Bounds on the charge gap of a C₁₀H₁₀ non-Kekulé diradical with one square in the Pariser–Parr–Pople model

The molecule is C₁₀H₁₀, with the SMILES [CH2]C(=C)C=C([CH2])C1=CC=C1. Its 10 carbons, numbered in that order, have one π orbital each, and the 10 bonds are 1–2–3, 4–5–6, 7–8–9–10, 2–4, 5–7 and 7–10. The Hamiltonian is H = −t Σ hᵢⱼ + U Σ nᵢ↑nᵢ↓ + Σ Vᵢⱼ(nᵢ − 1)(nⱼ − 1), where hᵢⱼ = Σσ (c†ᵢσ cⱼσ + h.c.) hops along a bond. Here t = 2.4 eV and U = 8 eV. The geometry is idealized as flat, with bonds of 1.4 Å, regular rings, radial bonds from the rings and 120° angles in the chains; 1–2–4–5, 2–4–5–7 and 4–5–7–8 are trans. The last sum has each pair of atoms once. At r Å apart, Vᵢⱼ is the screened form U/(2√(1 + 0.6117r²)) rounded to 0.01 eV, which at the shortest distances gives 2.70 eV at 1.40 Å, 2.17 eV at 1.98 Å and 1.87 eV at 2.42 Å.

E(N) is the lowest energy of this finite lattice model with N π electrons and any spin. We bound Δ = E(11) + E(9) − 2E(10), the model's ionization energy less its electron affinity.

Bounds are rounded outwards (lower ones down, upper ones up). Differences and percentages come from the printed numbers.

The Hückel levels are ±5.457, ±4.367, ±2.958 and 0 (four times) eV, so 10 free electrons leave an open shell, with four in the four orbitals at 0 eV. The interaction alone is least for occupations such as 1111111110, 1111111111 and 2111111111, with 9, 10 and 11 electrons. The graph is bipartite, so particle–hole symmetry gives E(11) = E(9) + 8 eV.

energy | N = 9 | N = 10 | N = 11 | second difference
free electrons | −25.564 | −25.564 | −25.564 | 0.000
least interaction energy | 0 | 0 | 8 | 8
best determinant found (upper bounds) | −17.344 | −15.779 | −9.344 | 4.870
Lanczos vector (upper bounds) | −18.490 | −16.782 | −10.490 | 4.584

The Lanczos vectors have spins 1/2, 1 and 1/2. To prove Δ > 0, lower bounds on E(9) and E(11) must add up to more than 2×(−16.782) = −33.564 eV. For each N we minimize ⟨H⟩ over moments for which ⟨A†B⟩ is a positive semidefinite matrix and ⟨A†(Σnᵢ − N)⟩ = 0, and verify the dual solution in interval arithmetic. For N = 9 and 11 every multiplet has a member with total Sᶻ = ½, so that is fixed too. Rung 0 draws A and B from 1, cᵢσ, nᵢ, nᵢ↑nᵢ↓, cᵢ↑cᵢ↓ and the spins Sᵢ, and each later rung adds a family, all together with adjoints, spin-rotated images and i ↔ j.

rung | added | most moments | seconds | E(9) ≥ | E(10) ≥ | E(11) ≥ | Δ ≥ | Δ ≤
0 | – | 615 | 1.2 | −26.139 | −25.564 | −18.139 | −10.714 | 22.148
1 | nᵢ↓cᵢ↑ on the 10 atoms | 885 | 1.9 | −21.806 | −19.444 | −13.806 | −2.048 | 9.908
2 | c†ᵢσ cⱼσ′ and cᵢσ cⱼσ′ on the 10 bonds | 2347 | 20 | −20.877 | −18.631 | −12.877 | −0.190 | 8.282
3 | Sᶻᵢcⱼ↑ + S⁻ᵢcⱼ↓ on the 10 bonds | 3243 | 36 | −19.683 | −17.357 | −11.683 | 2.198 | 5.734

Rung 3 is the first to prove Δ > 0. By the last, 10 electrons are favoured over both 9 and 11 for every chemical potential between −16.782 + 19.683 = 2.901 and −11.683 + 16.782 = 5.099 eV. The last brackets on the three energies are 1.193, 0.575 and 1.193 eV wide, which makes that on Δ 3.536 eV wide, or 77% of the trial states' |Δ|.

Rung 2 gives these bounds when it is told less about the sector.

rung 2 with | E(9) ≥ | E(10) ≥ | E(11) ≥ | Δ ≥ | Δ ≤
no condition on Sᶻ | −21.001 | −18.631 | −13.001 | −0.438 | 8.282
only ⟨Σnᵢ⟩ = N | −21.001 | −18.632 | −13.001 | −0.438 | 8.284

These are some of the last rung's uncertified moments, with the trial states' in brackets.

moment | N = 9 | N = 10 | N = 11
⟨n₁⟩ | 0.903 (0.882) | 1.000 (1.000) | 1.097 (1.118)
⟨n₂⟩ | 0.925 (0.941) | 1.000 (1.000) | 1.075 (1.059)
⟨n₃⟩ | 0.911 (0.899) | 1.000 (1.000) | 1.089 (1.101)
⟨n₄⟩ | 0.876 (0.665) | 1.000 (1.000) | 1.124 (1.335)
⟨n₅⟩ | 0.933 (0.922) | 1.000 (1.000) | 1.067 (1.078)
⟨n₆⟩ | 0.902 (0.826) | 1.000 (1.000) | 1.098 (1.174)
⟨n₇⟩ | 0.888 (0.947) | 1.000 (1.000) | 1.112 (1.053)
Σ⟨nᵢ↑nᵢ↓⟩ | 0.861 (0.988) | 1.176 (1.236) | 1.861 (1.988)

For the plain Hubbard model on the same graph, in units of t, rung 2 gives:

model | E(9) | E(10) | E(11) | Δ ≥ | trial Δ | Δ ≤
Hubbard, U = 1t | [−9.579, −9.116] | [−9.235, −8.832] | [−8.579, −8.116] | −0.494 | 0.432 | 1.238
Hubbard, U = 2t | [−8.711, −7.909] | [−8.019, −7.341] | [−6.711, −5.909] | −0.740 | 0.864 | 2.220
Hubbard, U = 4t | [−7.462, −6.268] | [−6.166, −5.225] | [−3.462, −2.268] | −0.474 | 1.914 | 3.796